Is the CCSD density matrix that of any state? C₂N₂O (SMILES O=C=N[N+]#[C-]) with C1–N1 at 1.4 Å, (6e, 6o)

The model geometry is planar Cs, with these bond lengths in Å: C1–O 1.15; C1–N1 1.19; N1–N2 1.29; C2–N2 1.16. Angles: N1–N2–C2 180°, N2–N1–C1 148°, O–C1–N1 169°. Dihedral: N2–N1–C1–O 180°. From there C1–N1 is set to 1.4 Å, the pieces moving rigidly. H is the Coulomb Hamiltonian of 6 electrons in the 6 natural orbitals of a ¹A′ CASSCF/def2-SVP solution, with 14 inner orbitals (12 a′, 2 a″) kept full. This finite model is defined by its integrals in double precision, and its lower bounds say nothing about the continuum.

Orbitals (Cs labels; main atomic weights):
1 (a′): in-plane π(C1–O, C1–N1); N1 2p 44%, C1 2p 32%
2 (a″): π(C1–O); O 2p 76%, C1 2p 16%
3 (a′): mixed; O 2p 68%, N1 2p 16%
4 (a′): in-plane π*(C1–O, C1–N1); C1 2p 52%, N1 2p 20%
5 (a″): π*(C1–O, C1–N1); C1 2p 53%, O 2p 20%, non-valence 14%
6 (a′): σ*(C1–N1); C1 2s 27%, N1 2s 18%, N1 2p 14%, non-valence 23%

The determinant Φ with occupations |222000⟩ lies at −259.1204 hartree. E is H's lowest singlet eigenvalue, in millihartree (mEh) from there, and −E will be called the correlation energy. Which positivity conditions do the CCSD moments break, and does that take the CCSD energy below E?

Energy bounds are rounded outwards (lower ones down, upper ones up), and the Hartree–Fock, MP2, CCSD and CCSD(T) energies towards E. The bounds' gaps, and the percentages that follow, come from the printed numbers.

⟨H⟩ is linear in the one- and two-electron density matrices (the moments), so its minimum under conditions that every state obeys is a lower bound, here certified in interval arithmetic. The minimizing moments are called the optimum. With annihilators a, occupations n = a†a and their total N, ⟨B†B⟩ ≥ 0 for any linear combination B of monomials aa (D), a†a† (Q) or a†a (G). For aaa (T1) or a†aa (T2), the three-electron terms cancel in ⟨B†B + BB†⟩ ≥ 0. The moments are spin-invariant, and obey the sum rules ⟨X(N − 6)⟩ = ⟨XS_z⟩ = 0 for X = 1 or a†a.

Full CI (95 ¹A′ functions) gives a state Ψ with the leading weights |222000⟩ 0.943, |211110⟩ 0.013, |202020⟩ 0.010, |220200⟩ 0.0072, |022200⟩ 0.0067, |022101⟩ 0.0049. Ψ proves E ≤ −94.677 and is numerically exact, so a lower bound's gap to that is its own slack. MP2, CCSD (iterated from the CISD amplitudes) and CCSD(T) are floating-point values for the same H, on the restricted Hartree–Fock solution that Φ relaxes to. Its HOMO–LUMO gap is 0.86 hartree. In mEh from Φ, it lies at −0.401, MP2 at −77.653, CCSD at −93.176 and CCSD(T) at −94.234.

The CCSD moments are symmetrized matrix elements between its left (Λ) and right states. They obey the sum rules and give its energy, but since the two states differ, squares need not be positive. Like the optima, they are uncertified. In this selection, n with no arrow counts both spins, and S is an orbital's spin.
rounded mean of | Ψ | CCSD | DQG+T1+T2 | DQG
n₁ | 1.966 | 1.967 | 1.966 | 1.965
n₂ | 1.959 | 1.962 | 1.959 | 1.956
n₃ | 1.958 | 1.960 | 1.957 | 1.955
n₄ | 0.055 | 0.052 | 0.056 | 0.058
n₅ | 0.041 | 0.038 | 0.041 | 0.044
n₆ | 0.021 | 0.021 | 0.021 | 0.022
a†₅↑a†₅↓a₂↓a₂↑ | −0.102 | −0.100 | −0.102 | −0.107
a†₄↑a†₄↓a₃↓a₃↑ | −0.085 | −0.083 | −0.086 | −0.088
a†₄↑a†₄↓a₁↓a₁↑ | −0.082 | −0.080 | −0.082 | −0.088
S₂·S₅ | −0.013 | −0.012 | −0.012 | −0.013
S₃·S₄ | −0.010 | −0.009 | −0.009 | −0.010

An eigenvalue is the least value of a condition's mean square over B with coefficients of norm 1. For the CCSD moments:
condition | eigenvalue | its operator B
D | −0.00009 | 0.98 a₅↓a₅↑ − 0.14 a₄↓a₄↑ + 0.10 a₂↓a₂↑ + …
Q | −0.00010 | 0.79 a†₂↑a†₂↓ − 0.53 a†₃↑a†₃↓ + 0.16 a†₁↑a†₃↓ − 0.16 a†₁↓a†₃↑ − 0.15 a†₁↑a†₁↓ + …
G | −0.00009 | 0.65 a†₂↑a₅↑ − 0.65 a†₂↓a₅↓ − 0.18 a†₃↑a₄↑ + 0.18 a†₃↓a₄↓ + 0.14 a†₃↑a₆↑ + …
T1 | −0.00002 | 0.74 a₆↑a₃↓a₃↑ − 0.40 a₄↑a₃↓a₃↑ − 0.26 a₄↑a₃↑a₁↓ + 0.23 a₄↓a₄↑a₁↑ + 0.19 a₄↑a₃↓a₁↑ + …
T2 | −0.00018 | 0.41 n₆↓a₄↑ + 0.37 n₄↓a₄↑ + 0.29 n₅↓a₄↑ + 0.28 n₆↑a₄↑ + 0.28 a†₂↑a₅↑a₃↑ + …

CCSD violates D, for example on orbitals 2 [π(C1–O)], 4 [in-plane π*(C1–O, C1–N1)] and 5 [π*(C1–O, C1–N1)]. Take B₁ = a₂↓a₂↑, B₂ = a₄↓a₄↑ and B₃ = a₅↓a₅↑.
rounded mean of | Ψ | CCSD
B₁†B₁ = n₂↑n₂↓ | 0.97062 | 0.97227
B₂†B₂ = n₄↑n₄↓ | 0.01495 | 0.01378
B₃†B₃ = n₅↑n₅↓ | 0.01119 | 0.01047
B₁†B₂ = a†₂↑a†₂↓a₄↓a₄↑ | −0.00982 | −0.00997
B₁†B₃ = a†₂↑a†₂↓a₅↓a₅↑ | −0.10169 | −0.10048
B₂†B₃ = a†₄↑a†₄↓a₅↓a₅↑ | 0.00248 | 0.00252
For B = B₁ − B₂ + 10B₃, the last column gives ⟨B†B⟩ = 0.97227 + 0.01378 + 100×0.01047 + 2×0.00997 − 20×0.10048 − 20×0.00252 = −0.00701, against 0.04081 in Ψ.

CCSD violates Q, for example on orbitals 2 [π(C1–O)], 3 [mixed] and 5 [π*(C1–O, C1–N1)]. Take B₁ = a†₅↑a†₅↓, B₂ = a†₂↑a†₂↓ and B₃ = a†₃↑a†₃↓.
rounded mean of | Ψ | CCSD
B₁†B₁ = (1−n₅↑)(1−n₅↓) = 1 − n₅↑ − n₅↓ + n₅↑n₅↓ | 0.97060 | 0.97225
B₂†B₂ = (1−n₂↑)(1−n₂↓) = 1 − n₂↑ − n₂↓ + n₂↑n₂↓ | 0.01116 | 0.01045
B₃†B₃ = (1−n₃↑)(1−n₃↓) = 1 − n₃↑ − n₃↓ + n₃↑n₃↓ | 0.01079 | 0.01003
B₁†B₂ = a₅↓a₅↑a†₂↑a†₂↓ = a†₂↑a†₂↓a₅↓a₅↑ | −0.10169 | −0.10048
B₁†B₃ = a₅↓a₅↑a†₃↑a†₃↓ = a†₃↑a†₃↓a₅↓a₅↑ | −0.01178 | −0.01190
B₂†B₃ = a₂↓a₂↑a†₃↑a†₃↓ = a†₃↑a†₃↓a₂↓a₂↑ | 0.00245 | 0.00250
For B = B₁ + 10B₂ − B₃, the last column gives ⟨B†B⟩ = 0.97225 + 100×0.01045 + 0.01003 − 20×0.10048 + 2×0.01190 − 20×0.00250 = −0.00852, against 0.03815 in Ψ.

CCSD violates G, for example on orbitals 2 [π(C1–O)], 3 [mixed], 5 [π*(C1–O, C1–N1)] and 6 [σ*(C1–N1)]. Take B₁ = a†₅↑a₂↓, B₂ = a†₂↑a₅↓ and B₃ = a†₃↑a₆↓.
rounded mean of | Ψ | CCSD
B₁†B₁ = n₂↓(1−n₅↑) = n₂↓ − n₂↓n₅↑ | 0.97077 | 0.97243
B₂†B₂ = (1−n₂↑)n₅↓ = n₅↓ − n₂↑n₅↓ | 0.01133 | 0.01063
B₃†B₃ = (1−n₃↑)n₆↓ = n₆↓ − n₃↑n₆↓ | 0.00324 | 0.00308
B₁†B₂ = a†₂↓a₅↑a†₂↑a₅↓ = −a†₂↑a†₂↓a₅↓a₅↑ | 0.10169 | 0.10048
B₁†B₃ = a†₂↓a₅↑a†₃↑a₆↓ = a†₂↓a†₃↑a₆↓a₅↑ | −0.00976 | −0.00981
B₂†B₃ = a†₅↓a₂↑a†₃↑a₆↓ = −a†₃↑a†₅↓a₆↓a₂↑ | −0.00195 | −0.00200
For B = B₁ − 10B₂ − 3B₃, the last column gives ⟨B†B⟩ = 0.97243 + 100×0.01063 + 9×0.00308 − 20×0.10048 + 6×0.00981 − 60×0.00200 = −0.00759, against 0.04069 in Ψ.

The lower bounds L are:
conditions | L | gap over −E | seconds
DQ | −297.597 | 214% | 0.05
DQG | −97.613 | 3.1% | 0.08
DQG+T1 | −96.289 | 1.7% | 0.2
DQG+T1+T2 | −95.123 | 0.47% | 0.7
Each comes with an identity ⟨H⟩ − L = a sum of squares, which holds for any moments that obey the sum rules. Split by condition, the certificates found give, in mEh:
certificate | moments | D | Q | G | T1 | T2 | rounding | ⟨H⟩ − L
DQ | Ψ | 98.078 | 104.841 | – | – | – | 0.001 | 202.920
DQ | CCSD | 93.922 | 110.498 | – | – | – | 0.001 | 204.421
DQG | Ψ | 0.277 | 0.375 | 2.284 | – | – | 0.000 | 2.936
DQG | CCSD | 0.282 | 0.376 | 3.779 | – | – | 0.000 | 4.437
DQG+T1 | Ψ | 0.036 | 0.094 | 1.325 | 0.156 | – | 0.001 | 1.612
DQG+T1 | CCSD | 0.016 | 0.039 | 2.814 | 0.243 | – | 0.001 | 3.113
DQG+T1+T2 | Ψ | 0.001 | 0.001 | 0.264 | 0.001 | 0.179 | 0.000 | 0.446
DQG+T1+T2 | CCSD | 0.002 | 0.007 | 0.703 | 0.004 | 1.231 | 0.000 | 1.947

CCSD is at least 1.501 mEh above E (about 1.6% of −E), although no state has its moments. CCSD(T) is at least 0.443 mEh above E (about 0.47% of −E). MP2 is at least 17.024 mEh above E (about 18% of −E).